Two-sided bounds on the π ionization energies of acrolein

Acrolein, C₃H₄O, is the planar all-trans zigzag CH₂–CH–CH–O, numbered 1 to 4 in that order. Its chain bonds lie in the yz plane at ±30° to +y, with the even atoms towards +z, and all its angles are 120°. It has C1–C2 = 1.34, C2–C3 = 1.48, C3–O4 = 1.22 and C–H = 1.09 Å. Ĥ is the Coulomb Hamiltonian of 4 π electrons (26 more are frozen) in 4 orbitals: π₁² π₂² of Hartree–Fock (RHF) in cc-pVDZ, and the 2 virtual π combinations closest to the STO-3G space. Its rounded integrals define a finite-basis problem, not the continuum one. Energies are in eV, with totals counted from E(RHF) = −190.776 Eh. The Fock levels are π₁ −14.53 (50% on O4), π₂ −10.69 (43% on C1), π₃ 4.76 (34% on C1) and π₄ 9.54 (37% on C2). Percentages are uncertified weights of orbitals on atoms and, below, of vectors in excitations i → a of the RHF determinant (only the largest are listed).

ψ is the lowest of 20 ¹A′ states (in Cs). Bound the vertical ionization energies I₁ ≤ I₂ ≤ …, counted within each symmetry, to ²A″ states of C₃H₄O⁺ in the same orbitals, with trial spaces of up to n + 1 holes and n particles (1h, 2h1p, …) and sharp floors under higher levels. Bounds are rounded outwards. Widths are taken from the printed bounds; other table entries, intermediate steps and diagnostics use unrounded values.

As exceptions, the intervals for I + ε and comparisons between bounds come from the printed numbers. In the tables, the Ritz value θ₁ is an upper bound, and so is rounded up.

A converged Temple bound fixes ψ's energy at −1.4874. Counted from there, Ritz values θ_j are upper bounds on I_j. Let W be the Gram matrix of their residuals, with W₁₁ = σ₁². Let β_m be level m + 1, rounded down after an untimed diagonalization and proved by a Cholesky factorization, so that I_(m+1) ≥ β_m. If θ_m < β_m, the eigenvalues of the m×m matrix θ_j δ_jk − W_jk/√((β_m − θ_j)(β_m − θ_k)) are lower bounds on I₁ to I_m (Lehmann; Temple for m = 1).

²A″ has 20 states, beginning with 93% π₂ hole, 75% π₁ hole, 54% π₂² → π₃ and 41% π₂² → π₄, and β₁ = 13.87, β₂ = 18.02 and β₃ = 19.89. The bare π₂ hole has θ = 10.688 + 1.487, and 26% of its variance is from 2h1p terms; its largest part is 27% π₁² π₂ → π₃². At 2h1p, θ₁ = 11.718, θ₂ = 14.404, W₁₁ = 17.98, W₂₂ = 10.80 and |W₁₂| = 4.576. Temple gives I₁ ≥ 11.718 − 17.98/(13.87 − 11.718) ≈ 3.36. For m = 2 the diagonal is 11.718 − 17.98/6.302 = 8.86 and 14.404 − 10.80/3.616 = 11.42, and the coupling 4.576/√(6.302×3.616) = 0.959, so I₁ ≥ 8.54 and I₂ ≥ 11.73.
space | size | ms | θ₁ | σ₁ | I₁ ≥ (m = 1) | I₁ ≥ (m = 2) | I₁ ≥ (m = 3) | I₂ without β₁
1h | 2 | 0.4 | 12.18 | 4.82 | −1.54 | 3.31 | – | [8.27, 16.02]
2h1p | 10 | 0.6 | 11.72 | 4.24 | 3.36 | 8.54 | 8.08 | [11.73, 14.41]
3h2p | 18 | 0.6 | 10.938 | 0.321 | 10.902 | 10.921 | 10.925 | [13.77, 13.91]
At 3h2p, m = 3 is 2.8 times as tight as Temple.

The best bounds, including those from β, compare with Koopmans' theorem (ε is the Fock level, as rounded) as follows, for the distinct tabulated levels enclosed to within 2 eV:
state | largest part | I | width/I | Koopmans' −ε | I + ε
1 ²A″ | 93% π₂ hole | [10.925, 10.938] | 0.12% | 10.69 | [0.235, 0.248]
2 ²A″ | 75% π₁ hole | [13.87, 13.91] | 0.29% | 14.53 | [−0.66, −0.62]